Local energies of the spin-1 XXZ comb with biquadratic exchange

Each cell n ∈ ℤ has spins aₙ and bₙ of length 1 (ħ = 1), and

H = Σₙ [aˣₙaˣₙ₊₁ + aʸₙaʸₙ₊₁ + 0.5 aᶻₙaᶻₙ₊₁ + 1.5 (aˣₙbˣₙ + aʸₙbʸₙ) + 0.75 aᶻₙbᶻₙ − (aₙ·aₙ₊₁)²].

Bound the ground-state energy per cell, e, by Barta's inequality with Jastrow functions.

Bounds are rounded outwards (lower ones down, upper ones and ⟨H⟩ up), but values after ≈ are rounded to the nearest. Gaps come from the printed bounds.

Turning a₁, b₂, a₃, b₄, … by π about z leaves no positive off-diagonal element. The ground state is then nonnegative, so for any ψ > 0, e is an average of the local energy Hψ/ψ per cell over configurations, and at least its minimum. For spins of length s and z component m, put ψ = φ Π √binomial(2s, s + m). A step from m to m ± 1 then contributes s ∓ m in place of a square root. A pattern lists the sites in the order a₁, b₁, a₂, … and repeats. In patterns, +, 0 and − are m = 1, 0 and −1.

For φ = 1 the local energy is 0.25 on ++, −2 on +0, −4.25 on +−, −5.5 on 0+, −9 on ++−+, −10.125 on +0−+ and −11.25 on +−−+, and a search of all patterns finds nothing lower than −11.25.

For φ = Πₙ u^((aᶻₙ)² + (bᶻₙ)²), lowering aᶻₙ and raising aᶻₙ₊₁ multiplies φ by u^(−2aᶻₙ + 2aᶻₙ₊₁ + 2); lowering aᶻₙ and raising bᶻₙ, by u^(−2aᶻₙ + 2bᶻₙ + 2); lowering aᶻₙ twice and raising aᶻₙ₊₁ twice, by 1 (with the values before the move).

pattern | local energy | at u = 4/3
++ | 0.25 | 0.2500
+0 | −2 | −2.0000
+− | −1.25 − 3u⁻² | −2.9375
0+ | −3.5 − 2u² | −7.0556
00 | −2 − 3.5u² | −8.2222
+0−+ | −4.625 − 5.5u⁻² | −7.7188
+−−+ | −4.25 − 7u⁻² | −8.1875

Each piece of the local energy depends on at most three consecutive spins, so a configuration is a path through overlapping words, and the lowest is a cycle. The table shows a few, including the lowest from a search of them all, the pattern 00, so e ≥ −74/9 ≈ −8.2222.

For φ = Πₙ u^((aᶻₙ)²) v^((bᶻₙ)²) w^(bᶻₙaᶻₙ₊₁), lowering aᶻₙ and raising aᶻₙ₊₁ multiplies φ by u^(−2aᶻₙ + 2aᶻₙ₊₁ + 2) w^(−bᶻₙ₋₁ + bᶻₙ); lowering aᶻₙ and raising bᶻₙ, by u^(−2aᶻₙ + 1) v^(2bᶻₙ + 1) w^(−bᶻₙ₋₁ + aᶻₙ₊₁); lowering aᶻₙ twice and raising aᶻₙ₊₁ twice, by w^(−2bᶻₙ₋₁ + 2bᶻₙ).

pattern | local energy | at u = 5/4, v = 9/8, w = 7/6
++ | 0.25 | 0.2500
+0 | −0.5 − 1.5u⁻¹vw | −2.0750
+− | −1.25 − 3u⁻¹v⁻¹w² | −4.1537
0+ | −2 − 1.5uv⁻¹w − 2u² | −7.0694
00 | −2 − 1.5uv − 2u² | −7.2344
++−− | −1.75 − 4u⁻²w² − w⁴ | −7.0871
+0−0 | −3.5 − 4u⁻² − 1.5u⁻¹vw⁻¹ | −7.2171
+−−+ | −3.25 − 4u⁻²w⁻² − 3u⁻¹v⁻¹w⁻² − w⁻⁴ | −7.23794

With words of four spins, the search finds no cycle below the pattern +−−+, so e ≥ −7.2380.

For φ = Πₙ u^((aᶻₙ)²) v^(aᶻₙbᶻₙ) w^(aᶻₙaᶻₙ₊₁), lowering aᶻₙ and raising aᶻₙ₊₁ multiplies φ by u^(−2aᶻₙ + 2aᶻₙ₊₁ + 2) v^(−bᶻₙ + bᶻₙ₊₁) w^(−aᶻₙ₋₁ + aᶻₙ − aᶻₙ₊₁ + aᶻₙ₊₂ − 1); lowering aᶻₙ and raising bᶻₙ, by u^(−2aᶻₙ + 1) v^(aᶻₙ − bᶻₙ − 1) w^(−aᶻₙ₋₁ − aᶻₙ₊₁); lowering aᶻₙ twice and raising aᶻₙ₊₁ twice, by v^(−2bᶻₙ + 2bᶻₙ₊₁) w^(−2aᶻₙ₋₁ + 2aᶻₙ₊₂).

pattern | local energy | at u = 24/23, v = 17/21, w = 21/25
++ | 0.25 | 0.2500
+0 | −0.5 − 1.5u⁻¹w⁻² | −2.5373
+− | −1.25 − 3u⁻¹vw⁻² | −4.5484
0+ | −2 − 1.5u − 2u²w⁻¹ | −6.1577
00 | −2 − 1.5uv⁻¹ − 2u²w⁻¹ | −6.5260
++−− | −1.75 − 4u⁻²v⁻²w³ − v⁻⁴w⁴ | −6.2319
+−−+ | −3.25 − 4u⁻²v²w³ − 3u⁻¹vw² − v⁴w⁴ | −6.532903
++−+−+ | −2.75 − (8/3)u⁻²w − 2u⁻¹v | −6.3588
++−−−++− | −1.5 − u⁻²v⁻²w⁻¹ − u⁻²v²w⁻¹ − 1.5u⁻¹v − 0.25(v⁻⁴w⁻⁴ + v⁴w⁻⁴) | −6.4335
+−+−−+−+ | −2.25 − 2u⁻²v²w⁻¹ − 3u⁻¹v − 0.5v⁴w⁻⁴ | −6.4417

With words of seven spins, the search finds no cycle below the pattern +−−+, so e ≥ −6.5330.

A matrix-product state of bond dimension 32 gives e ≤ −5.240. Each row below optimizes one factor for every product of z components of its type and of even degree. Distances count places in the order above. The factors printed above were simplified, so a row of the same type can do better. A gap is the distance to −5.240 as a fraction of that bound's depth below the infinite-temperature energy of −4/3.

products | factors | e ≥ | gap | some lowest patterns | ⟨H⟩ in ψ | time
one site | 2 | −8.201 | 76% | 00, +−−+ | −4.306 | 0.02 s
pairs, distance ≤ 1 | 4 | −7.184 | 50% | 0+, 00, 0− | −4.324 | 0.03 s
pairs, distance ≤ 2 | 6 | −6.469 | 31% | 00, ++−−, +−−+ | −4.911 | 0.07 s
pairs, distance ≤ 3 | 8 | −6.468 | 31% | 00, ++−−, +−−+ | −4.914 | 0.3 s
degree ≤ 4, distance ≤ 1 | 6 | −7.175 | 50% | 0+, 00, ++−− | −4.328 | 0.03 s
degree ≤ 4, distance ≤ 2 | 16 | −5.666 | 11% | ++−−, +−−+, 0+0− | −5.002 | 0.2 s

So local energies and that state give −5.666 ≤ e ≤ −5.240. The lower bound comes from the optimized factors of the row “degree ≤ 4, distance ≤ 2”, by a separate certificate that is not printed. For comparison, locally translation-invariant density matrices on six spins give e ≥ −5.352 (1 s), a gap of 0.112, which is 3.8 times narrower than the 0.426 of local energies. Altogether, with those density matrices, −5.352 ≤ e ≤ −5.240.